Bounds on the spin states of a dimer of face-sharing t₂g ions with three electrons

The cluster has six orbitals and three electrons, with model parameters in eV:
- ions A and B: orbitals a, e and e′ at ε = 0; U = 2, J = 0.3
Each atom has Σ εᵢnᵢ + U Σ nᵢ↑nᵢ↓, plus Kanamori's (U − 5J/2)nᵢnⱼ − 2J Sᵢ·Sⱼ + J(c†ᵢ↑c†ᵢ↓cⱼ↓cⱼ↑ + h.c.) for each pair of its orbitals. The hopping −t Σσ (c†ᵢσ cⱼσ + h.c.) has t = 0.8 for A(a)–B(a); t = −0.2 for A(e)–B(e) and A(e′)–B(e′).

E(S) is this finite model's lowest energy with total spin S, measured from 1.1 eV, the rounded minimum without hopping. Which spin is lowest, and how much of the Hilbert space does a proof need?

Bounds are rounded outwards (lower ones down, upper ones up). Differences and percentages come from the printed numbers.

Write n(s) for an atom with n electrons and spin s. The atomic multiplets used below are
- A and B: 0(0) at 0; 1(1/2) at 0; 2(1) at 1.1; 2(0) at 1.7 and 2.6; 3(3/2) at 3.3; 3(1/2) at 4.2 and 4.8

Sort the states of spin S into classes by the multiplet on each atom, merging classes that differ by a symmetry of the bond pattern. If a state's parts have lengths xₖ, then ⟨H⟩ ≥ Σ fₖxₖ² − 2Σ τₖₗxₖxₗ, where fₖ is class k's atomic energy and τₖₗ, for l < k, is the norm of the hopping between two classes. So this comparison matrix's lowest eigenvalue bounds E(S) from below. H also conserves the parity of the electron count in each of {A(a), B(a)}, {A(e), B(e)} and {A(e′), B(e′)}, so each parity sector can have its own matrix, and E(S) is at least the least of their bounds. Numerically a lowest state lies in (even, odd, even) for S = 1/2 and (odd, odd, odd) for S = 3/2. There the matrix has five classes for S = 1/2 and two classes for S = 3/2. Hopping within a class lowers f by the amount shown.

class | A B | f | τ to earlier rows, S = 1/2 | τ to earlier rows, S = 3/2 | x² at the bound, S = 1/2 | true weight
1 | 2(1) 1(1/2) | 0 | 0.100 within | 0.890 within | 0.523 | 0.592
2 | 2(0) 1(1/2) | 0.6 | 0.825 to 1, 0.536 within | no such state | 0.362 | 0.309
3 | 2(0) 1(1/2) | 1.5 | 0.583 to 1, 0.350 to 2, 0.0667 within | no such state | 0.057 | 0.046
4 | 3(3/2) 0(0) | 2.2 | no such state | 0.849 to 1 | – | –
5 | 3(1/2) 0(0) | 3.1 | 0.714 to 1, 0.458 to 2 | no such state | 0.032 | 0.031
6 | 3(1/2) 0(0) | 3.7 | 0.714 to 1, 0.428 to 2, 0.163 to 3 | no such state | 0.026 | 0.022

With their entries unrounded, the matrices' lowest eigenvalues are at least −1.318 and −1.108. Next, keep all states below a cut in f. Alone they give an upper bound. Keeping their coupling to the rest, whose own block is replaced by floors from its comparison matrix, gives a lower bound. For S = 1/2 the cuts keep 48 and 54 of 70 states. The last row is a verified diagonalization, and the others took 0.09 s in all.

method | E(1/2) | E(3/2)
classes by charge alone | ≥ −1.169 | ≥ −1.108
classes by multiplet | ≥ −1.702 | ≥ −1.108
classes by multiplet and parity | ≥ −1.318 | ≥ −1.108
cut at 1 eV | [−1.110, −0.743] | [−0.985, −0.889]
cut at 3 eV | [−1.104, −0.859] | [−0.985, −0.984]
all states | [−1.1034, −1.1033] | [−0.9849, −0.9848]

For S = 1/2 the multiplet bound in the sector shown misses the last row's upper end by 0.2147 eV, or 19% of |E(1/2)|, which measures the gain from hopping. Making the true state's couplings between classes all negative changes nothing, so the slack comes from its parts not attaining the norms and floors. Finer classes needn't help: for S = 1/2, splitting the charge classes by multiplet lowers the bound. The ground state is a doublet, and the quartet is 118.4 to 118.6 meV higher. Given its upper bound, the rows down to the cut at 1 eV already exclude the other spin shown.

With every hopping scaled, the bound by multiplet and parity and a numerical eigenvector give these brackets.

factor | E(1/2) | E(3/2) | width/|E(1/2)|
0.25 | [−0.183, −0.144] | [−0.241, −0.229] | 27%
0.5 | [−0.480, −0.393] | [−0.512, −0.471] | 22%
1.5 | [−2.255, −1.901] | [−1.746, −1.524] | 19%
2 | [−3.228, −2.736] | [−2.406, −2.081] | 18%